Bounds on ground-state correlations in the Hubbard model on a two-dimensional net with triangles, 8-rings and three sites per cell at n = 1

Spin-½ electrons move on an infinite two-dimensional lattice with sites A, B and C in each cell. Each cell's bonds, with the far end's cell offset in brackets, are of three types:
  α: A–B, B–C
  β: A–C
  γ: C–C(1,0), A–A(1,1)
Coordination numbers are 4 for A and C, and 2 for B.

  H = −Σ_bonds t T_ij + Σ_sites U d_i,

with T_ij = Σ_σ (c†_iσ c_jσ + h.c.), n_i = n_i↑ + n_i↓ and d_i = n_i↑ n_i↓. Here t = 1 and U = 4. There is n = 1 electron per site, and e is the ground-state energy per site. What can be proved about ⟨d(B00)⟩ and ⟨S(A00)·S(B00)⟩, with S_i the spin at i, and about other local means, in any ground state averaged over the translations and point symmetries of H? Sites are named by position, so B10 is site B of cell (1,0).

Bounds and proved ranges are rounded outwards (lower ends down, upper ends up). Percentages and ratios come from the printed numbers.

Averaging also over spin rotations changes none of the means bounded here. The state's expectation values (moments) have the given density, and obey four more kinds of constraint. Minimizing and maximizing a mean over all symmetric moments that do so is a semidefinite program, whose dual certifies the range.

Positivity: ⟨O†O⟩ ≥ 0 for every O on one bond, and for all linear combinations of the following. Operators are taken from windows: those of radius 0 and 1, counted in bonds, around the sites A00 B00 C00 A10 B10 C10 hold 6 and 12 sites. The largest supplies c_i; b_i. That of radius 0 supplies S_i; {n_i, n_i²}; c_i c_i; c†_i c_j; c_i c_j; ñ_i c_j; S_i c_j; c†_i c_j c_j. Here a pair i, j is a bond; ñ_i = n_i − 1; b_iσ = (2n_i,−σ − 1)c_iσ. Adjoints and all spin components are included. Positivity is also imposed for all O on the sites A00 B00 C00, A00 B00 A11, A00 C00 C10 and A00 A11 A22. These involve 802 moments and give e ≥ −0.876.

Energy: a ground state lies below every trial state. Uncorrelated sites, filled at random so as to minimize just the on-site terms, have energy 0. A Hartree–Fock state in a doubled cell (local spins up to 0.40, hardly any net spin) gives e ≤ −0.642. Separate strips holding 14/15 of the bonds, in matrix-product states of bond dimension 120, give e ≤ −0.665. So the moments' energy is held below −0.665.

Stationarity: ⟨[H, O]⟩ = 0 for every number-conserving O. A search among O of low degree gave 18 independent equations with no new moments, raising the bound to −0.874. Of five simple examples, the three most violated without stationarity follow. We write P_ij = c†_i↑ c†_i↓ c_j↓ c_j↑ + h.c., X_ij = Σ_σ (c†_iσ c_jσ + h.c.) n_i,−σ, Y_ij = Σ_σ (c†_iσ c_jσ + h.c.)(n_i,−σ − n_j,−σ)², S_ij = ½ c†_i σ c_j + h.c. (σ being the Pauli matrices) and R_kij = c†_k↑ c†_k↓ (c_i↓ c_j↑ + c_j↓ c_i↑) + h.c.
O = Σ_σ c†_iσ c_jσ − h.c., with i = B00, j = A00, gives after merging equivalent terms
  −2⟨n(A00)⟩ + 2⟨n(B00)⟩ + ⟨T(A00,B00)⟩ − 4⟨X(A00,B00)⟩ + 4⟨X(B00,A00)⟩ − ⟨T(A00,C00)⟩ + 2⟨T(B00,A11)⟩ = 0.
Without stationarity, the moments found at the lowest and highest ⟨d(B00)⟩ make it −2.17 and 1.98.
O = Σ_σ n_i,−σ c†_iσ c_jσ − h.c., with i = B00, j = A00, gives after merging equivalent terms
  4⟨d(B00)⟩ − ⟨n(A00) n(B00)⟩ + 4⟨S(A00)·S(B00)⟩ + 2⟨P(A00,B00)⟩ − 2⟨X(A00,B00)⟩ + 3⟨X(B00,A00)⟩ + 2⟨Y(A00,B00)⟩ + 2⟨X(B00,A11)⟩ − 0.5⟨n(B00) T(A00,C00)⟩ + 2⟨S(B00)·S(A00,C00)⟩ + ⟨R(B00,A00,C00)⟩ = 0.
Without stationarity, the moments found at the lowest and highest ⟨d(B00)⟩ make it −1.97 and 2.06.
O = Σ_σ n_i,−σ c†_iσ c_jσ − h.c., with i = A00, j = B00, gives after merging equivalent terms
  4⟨d(A00)⟩ − ⟨n(A00) n(B00)⟩ + 4⟨S(A00)·S(B00)⟩ + 2⟨P(A00,B00)⟩ + 2⟨X(A00,B00)⟩ − 2⟨X(B00,A00)⟩ + 2⟨Y(A00,B00)⟩ + ⟨X(A00,C00)⟩ − 0.5⟨n(A00) T(B00,C00)⟩ + 2⟨S(A00)·S(B00,C00)⟩ + ⟨R(A00,B00,C00)⟩ − ⟨n(A00) T(B00,A11)⟩ + 4⟨S(A00)·S(B00,A11)⟩ + 2⟨R(A00,B00,A11)⟩ = 0.
Without stationarity, the moments found at the lowest and highest ⟨d(B00)⟩ make it 0.68 and −0.58.

Stability: the state is a ground state of H − μN for some chemical potential μ, so ⟨O†[H − μN, O]⟩ ≥ 0. This is imposed for linear combinations of one-site operators from the window of radius 0. Since μ is unknown, they have to conserve N. For Hermitian O it is the sum rule ⟨[O, [H, O]]⟩ ≥ 0:
  O = d(B00) gives 2⟨X(B00,A00)⟩ ≥ 0;
  O = n(B00) gives 2⟨T(A00,B00)⟩ ≥ 0.

The table has the proved ranges as constraints are added, and then as some are weakened again.
constraints | ⟨d(B00)⟩ | ⟨S(A00)·S(B00)⟩ | seconds
single bonds and energy | 0.000 to 0.823 | −0.742 to 0.242 | <0.1
positivity and energy | 0.000 to 0.387 | −0.451 to 0.129 | 3
+ stationarity | 0.020 to 0.308 | −0.406 to 0.124 | 3
+ stability | 0.020 to 0.308 | −0.406 to 0.124 | 3
all four, with the mean-field ceiling −0.642 | 0.017 to 0.326 | −0.409 to 0.137 | 3
no energy ceiling | 0.000 to 0.820 | −0.421 to 0.250 | 3
no energy ceiling and no stability | 0.000 to 0.932 | −0.421 to 0.250 | 3
For ⟨d(B00)⟩, stationarity narrows the range by 26%. With no ceiling it is 2.8 times as wide, and there stability cuts 12% of the range. For ⟨S(A00)·S(B00)⟩, stationarity narrows the range by 8.6%. With no ceiling it is 1.3 times as wide.

With all constraints, the proved ranges are these, beside uncertified values.
mean | bonds apart | proved range | best trial state | mean field
⟨n(B00)⟩ | 0 | 0.808 to 1.219 | 0.968 | 0.976
⟨n(A00)⟩ | 0 | 0.890 to 1.096 | 1.016 | 1.012
⟨d(B00)⟩ | 0 | 0.020 to 0.308 | 0.078 | 0.078
⟨d(A00)⟩ | 0 | 0.068 to 0.253 | 0.132 | 0.162
⟨T(A00,C00)⟩ | 1 | −0.151 to 1.378 | 0.428 | 0.456
⟨T(A00,B00)⟩ | 1 | 0.169 to 1.225 | 0.851 | 0.731
⟨T(C00,C10)⟩ | 1 | 0.403 to 1.250 | 0.616 | 0.809
⟨S(A00)·S(B00)⟩ | 1 | −0.406 to 0.124 | −0.238 | −0.138
⟨S(A00)·S(C00)⟩ | 1 | −0.510 to 0.184 | −0.006 | −0.010
⟨S(C00)·S(C10)⟩ | 1 | −0.408 to 0.106 | −0.156 | −0.156
⟨S(B00)·S(C10)⟩ | 2 | −0.526 to 0.200 | 0.041 | 0.091
⟨S(A00)·S(C10)⟩ | 2 | −0.540 to 0.201 | −0.008 | −0.008
⟨n(A00) n(C00)⟩ | 1 | 0.651 to 1.274 | 1.001 | 0.990
⟨n(C00) n(C10)⟩ | 1 | 0.644 to 1.215 | 0.987 | 0.943
⟨n(A00) n(B00)⟩ | 1 | 0.746 to 1.113 | 0.910 | 0.913
⟨P(A00,B00)⟩ | 1 | −0.051 to 0.166 | 0.070 | 0.072

The sign of the spin correlation is left open for ⟨S(A00)·S(B00)⟩, ⟨S(A00)·S(C00)⟩, ⟨S(C00)·S(C10)⟩, ⟨S(B00)·S(C10)⟩ and ⟨S(A00)·S(C10)⟩. The ranges exclude none of the mean-field values. The energy itself is known to 31% of the 0.665 gained over the uncorrelated sites: −0.874 ≤ e ≤ −0.665.